Weighted cluster bounds for the Hubbard model on the Lieb lattice at n = 1/2

Spin-½ electrons move on an infinite two-dimensional lattice with sites A, B and C in each cell. Each cell's bonds, with the far end's cell offset in brackets, are A–B, A–C, B–A(1,0), C–A(0,1). Coordination numbers are 4 for A, and 2 for B and C.

  H = −Σ_bonds t T_ij + Σ_sites U d_i,

with T_ij = Σ_σ (c†_iσ c_jσ + h.c.), n_i = n_i↑ + n_i↓ and d_i = n_i↑ n_i↓. Here t = 1 and U = 2. There are n = 1/2 electrons per site, or 3/2 per cell, and e is the ground-state energy per site. How well do clusters of 2 to 8 sites, and stars, bound e from below?

Bounds are rounded outwards (lower ones down, upper ones up), and levels are rounded down unless marked “about”. Unless stated otherwise, gaps and percentages come from the printed numbers.

Single bonds. Sharing each site's terms equally among its bonds writes H − μ Σ n_i, with μ = −2, as a sum of two-site operators h.
  4 per cell (1 = A, 2 = B): h = −T_12 + 0.5 d_1 + d_2 + 0.5 n_1 + n_2. Its covalent and two ionic singlets form [[1.5, −√2, −√2], [−√2, 1.5, 0], [−√2, 0, 3]]. With N = 0 to 4 electrons the lowest levels are 0, 0.75 − 0.25√17 ≥ −0.2808, −0.2545, 3 − 0.5√5 ≥ 1.8819 and 4.5.
A cell has ⟨Σ n_i⟩ = 1.5, so e ≥ [4 × (−0.2808) − 2 × 1.5]/3 = −1.3744.

Stars. Give each site its own terms, with μ = −0.5, and half of each of its bonds. Its neighbours then enter through a single orbital 2, with hopping ½√(Σt²).
  A: Σt² = 4 × 1², so h = −T_12 + 2 d_1 + 0.5 n_1, with lowest levels 0, 0.25 − 0.25√17 ≥ −0.7808, −1.3921, 1.75 − 0.25√41 ≥ 0.1492 and 3 for N = 0 to 4.
  B and C: Σt² = 2 × 1², so h = −√0.5 T_12 + 2 d_1 + 0.5 n_1, with lowest levels 0, −0.5, 1.25 − 0.25√73 ≥ −0.8861, 1.75 − 0.25√33 ≥ 0.3138 and 3 for N = 0 to 4.
So e ≥ [−1.3921 + 2 × (−0.8861) − 0.5 × 1.5]/3 ≥ −1.3048.

Upper bounds come from trial states. Uncorrelated sites, filled at random so as to minimize just the on-site terms, have energy 0. A Hartree–Fock state with no appreciable local spins and about equal densities on equivalent sites gives e ≤ −0.9546. Separate strips holding 15/16 of the bonds, in matrix-product states of bond dimension 120, give e ≤ −0.9084. A gap is the distance from a lower bound to −0.9546, relative to the energy 0.9546 gained over the uncorrelated sites.

Anderson's clusters. Averaging a ground state over the lattice's symmetries keeps its energy and gives equivalent terms equal means. The equivalent sites are B ~ C. So if a cluster operator h has the same total coefficient, for each type of term, as one cell of H − μ Σ n_i, then 3e − 1.5μ = ⟨h⟩, which is at least the lowest level λ of h over all sectors of particle number and Sᶻ. Each bound has its own best μ, and a cluster's means refer to a mixture of the lowest states of h with the right density. The table gives the lower bound on e when each total is shared equally, and when the shares are optimized. Sites are named by position, so B10 is site B of cell (1,0).
row | sites | shape | bonds | largest sector | equal weights | optimized | gap | seconds
(a) | A00 B00 C00 | path | 2 | 9 | −1.3074 | −1.3074 | 37% | <0.1
(b) | A00 B00 A10 | path | 2 | 9 | −1.3008 | −1.3008 | 36% | <0.1
(c) | B01 C10 A11 B11 | star | 3 | 36 | −1.2969 | −1.2969 | 36% | <0.1
(d) | A00 B00 C00 A01 | path | 3 | 36 | −1.3296 | −1.2557 | 32% | <0.1
(e) | B01 C10 A11 B11 C11 | star | 4 | 100 | −1.1819 | −1.1819 | 24% | <0.1
(f) | A01 B01 C10 A11 B11 C11 | tree | 5 | 400 | −1.2179 | −1.0940 | 15% | 0.3
(g) | B00 B01 A10 B10 C10 A11 B11 | tree | 6 | 1225 | −1.1963 | −1.1375 | 19% | 0.5
(h) | A01 B01 A10 C10 A11 B11 C11 | tree | 6 | 1225 | −1.1910 | −1.0648 | 12% | 0.7
(i) | A00 B00 C00 A01 B01 A10 C10 A11 | 8-ring | 8 | 4900 | −1.0918 | −1.0918 | 14% | 1
(j) | A01 B01 A10 C10 A11 B11 C11 A12 | tree | 7 | 4900 | −1.1512 | −1.0467 | 9.6% | 6
With equal weights (d), (f), (g) and (h) each lose to some smaller cluster. Optimized, (h) with 7 sites beats every equal-weight row. At equal size, optimized (j) beats (i) despite having fewer bonds.

Number the sites as listed, from 1. Row (d) has bonds 12 13 34. Its optimized weights, at μ = −1.15, round to
  h = −T_12 − 1.72 T_13 − 1.28 T_34 + 1.58 d_1 + 0.42 d_4 + 0.73 d_2 + 3.27 d_3 + 0.98 n_1 + 0.17 n_4 + 0.27 n_2 + 2.03 n_3.
With 0, 1, 2, … electrons the lowest levels are about 0.00, −1.18, −2.042, −2.043, −1.83, −0.20, 1.69, 6.51, 12.90. The proved minimum gives e ≥ [−2.0433 − 1.15 × 1.5]/3 = −1.2561. A separate certificate, not shown, has less rounded coefficients, and its own minimum over all particle numbers gives −1.2557.

Row (f) has bonds 12 24 34 45 46. Its optimized weights, at μ = −0.78, round to
  h = −0.87 T_12 − 1.47 T_24 − 1.66(T_34 + T_45 + T_46)/3 − 0.06 d_1 + 2.06 d_4 + 2.61 d_2 + 1.39(d_3 + d_5 + d_6)/3 + 0.38 n_1 + 0.4 n_4 + 1.7 n_2 − 0.14(n_3 + n_5 + n_6)/3.
The levels are about 0.00, −1.24, −2.110, −2.112, −2.113, −2.105, −2.00, −1.64, −1.27, −0.11, 1.30, 5.40, 10.68. The proved minimum gives e ≥ [−2.1135 − 0.78 × 1.5]/3 = −1.0945. A separate certificate with less rounded coefficients gives −1.0940.

Row (h) has bonds 12 25 34 45 56 57. In its certificate, at μ = −0.97, h is the sum over rows of the coefficient times the average of the operators.
operators | equal share | mean at equal shares (uncertified) | optimized coefficient, rounded
T_ij, total −4:
  T_12, T_34 | 1/3 | 1.06 | −1.08
  T_25, T_45 | 1/3 | 0.95 | −2.04
  T_56, T_57 | 1/3 | 0.89 | −0.88
d_i on A, total 2:
  d_1, d_3 | 2/3 | 0.04 | −0.09
  d_5 | 1/3 | 0.18 | 2.09
d_i on B and C, total 4:
  d_2, d_4 | 1/2 | 0.06 | 3.34
  d_6, d_7 | 1/2 | 0.01 | 0.66
n_i on A, total 0.97:
  n_1, n_3 | 2/3 | 0.59 | 0.5
  n_5 | 1/3 | 0.89 | 0.47
n_i on B and C, total 1.94:
  n_2, n_4 | 1/2 | 0.59 | 2
  n_6, n_7 | 1/2 | 0.23 | −0.06
The levels are about 0.00, −1.05, −1.741, −1.740, −1.739, −1.733, −1.729, −1.62, −1.38, −0.74, −0.01, 1.64, 4.03, 7.67, 11.82. The proved minimum gives e ≥ [−1.7408 − 0.97 × 1.5]/3 ≥ −1.0653. A separate certificate with less rounded coefficients gives −1.0648. Equal weights let ⟨n_2⟩ exceed ⟨n_6⟩ by 0.36, and the optimum brings both to about 0.40.

Reweighting (h) gains 0.1262, or 53% of its gap at equal weights. By the unrounded bounds of separate runs, reweighting only n_i gives 51% of that gain, only d_i gives 41% and only T_ij gives 5%. Reweighting all but n_i gives 60%, all but d_i gives 75% and all but T_ij gives 65%.

The gap 0.1102 of (h) splits among the terms of H by the difference of their uncertified means:
term | coefficient per site | mean in the bound | in the best trial state | part of the gap
T_ij | −4/3 | 0.8610 | 0.8171 | 0.059
d_i on A | 2/3 | 0.0840 | 0.1218 | 0.025
d_i on B and C | 4/3 | 0.0204 | 0.0402 | 0.026

Result: −1.0467 ≤ e ≤ −0.9546, a gap of 9.6%. The lower bound comes from row (j), by a separate certificate that is not shown.